Ising network of seven spins with a mode that stretches two bonds

With Pauli matrices X, Y, Z, and no cut-off on the quanta, whose energy is the unit,
H = h + a†a + gV(a + a†), g = 0.6,
h = 0.5(X₁ + X₂ + X₃ + X₄ + X₅ + X₆ + X₇) − 0.5(Z₁Z₂ + Z₂Z₃ + Z₂Z₆ + Z₂Z₇ + Z₃Z₄ + Z₄Z₅ + Z₅Z₆),
V = Z₂Z₃ + Z₅Z₆.
Enclose the lowest energy E.

Bounds are rounded outwards (lower ones down, upper ones up). Gaps come from the printed numbers.

h has the lowest level −4.565. With |A|² = A†A, dropping |a + gV|² leaves h − 0.36V² ≥ −5.789, where
V² = 2 + 2Z₂Z₃Z₅Z₆.
The bound ignores the commutators
C = [h, V] = −i(Y₂Z₃ + Z₂Y₃ + Y₅Z₆ + Z₅Y₆),
D = [V, C] = −2(X₂ + X₃ + X₅ + X₆),
C†C = 4 + 2(X₂X₃ + X₅X₆) + 2(Y₂Z₃Y₅Z₆ + Y₂Z₃Z₅Y₆ + Z₂Y₃Y₅Z₆ + Z₂Y₃Z₅Y₆).

Eigenstates have ⟨[H, Va]⟩ = ⟨(C − V)a − gV²⟩ = 0. Adding cg times this and its adjoint turns the square into |a + g(1 − c)V − gcC|², and leaves h − g²[(1 + c²)V² − c(1 − c)D + c²C†C]. Its lowest level, a lower bound on E for any c, is at least −5.763 at c = 0.03, −5.751 at 0.05, −5.735 at 0.1, −5.742 at 0.15 and −5.770 at 0.2 (near the best of eleven values tried, 70 ms in all). For c = 0.1 the operator is
h − 0.3636V² + 0.0324D − 0.0036C†C = −0.7416 + 0.5(X₁ + X₄ + X₇) + 0.4352(X₂ + X₃ + X₅ + X₆) − 0.5(Z₁Z₂ + Z₂Z₃ + Z₂Z₆ + Z₂Z₇ + Z₃Z₄ + Z₄Z₅ + Z₅Z₆) − 0.0072(X₂X₃ + X₅X₆) − 0.0072(Y₂Z₃Y₅Z₆ + Y₂Z₃Z₅Y₆ + Z₂Y₃Y₅Z₆ + Z₂Y₃Z₅Y₆) − 0.7272Z₂Z₃Z₅Z₆.

The adiabatic bound works with the coordinate q = (a + a†)/2 instead. The zero-point energy of an oscillator of frequency κ gives a†a ≥ (1 − κ²)q² − (1 − κ)/2, and what is left can be minimized at each q. The lowest level of h + 1.2qV is concave in q, so it lies above its chords, and its slope is at most 2.4 in size. At q = −1.4, −1.2, …, 1.4 it is at least −7.582, −7.121, −6.664, −6.214, −5.772, −5.343, −4.935, −4.566, −4.272, −4.136, −4.235, −4.51, −4.87, −5.273, −5.699. With κ = 0.2 the worst piece is −4.379 + 2.285q + 0.96q² − 0.4, at q ≈ −1.190, so E ≥ −6.139. A finer and wider grid gives −6.139 at κ = 0.2, and a coherent state at q = −1.15 gives E ≤ −5.683.

Ritz gives −5.176 with 1 quantum, −5.469 with 2, −5.666 with 4 and −5.697438 with 8. From below, E ≥ x if every 128×128 pivot Fₙ = h + n − x − (n + 1)g²VFₙ₊₁⁻¹V is positive, where a completed square shows Fₙ ≥ n/2 for large n. With that and Ritz at 20 quanta, E is in [−5.6975175, −5.6975174] (0.3 s). Relative to the shift from h's level (≈ 1.13) the gaps are 8.1% (square), 3.3% (commutator) and 39% (adiabatic).

uncertified means | h | V² | D | C†C
lowest level at c = 0 | −4.48 | 3.62 | 2.82 | 4.57
at c = 0.1 | −4.44 | 3.72 | 2.34 | 4.49
Ritz state, with ⟨a†a⟩ ≈ 1.3 | −4.39 | 3.78 | 1.94 | 4.67

As g varies, with the lower bounds on the left:
g | square | commutator (c) | adiabatic (κ) | E | coherent state
0.15 | −4.635 | −4.628 (0.15) | −4.807 (0.75) | [−4.621, −4.620] | −4.612
0.3 | −4.852 | −4.825 (0.15) | −5.121 (0.5) | [−4.803, −4.802] | −4.783
0.45 | −5.231 | −5.186 (0.15) | −5.549 (0.3) | [−5.152, −5.151] | −5.131
0.6 | −5.789 | −5.735 (0.1) | −6.139 (0.2) | [−5.698, −5.697] | −5.683
0.9 | −7.477 | −7.431 (0.05) | −7.874 (0.1) | [−7.398, −7.397] | −7.390
1.2 | −9.928 | −9.890 (0.05) | −10.356 (0.05) | [−9.870, −9.869] | −9.866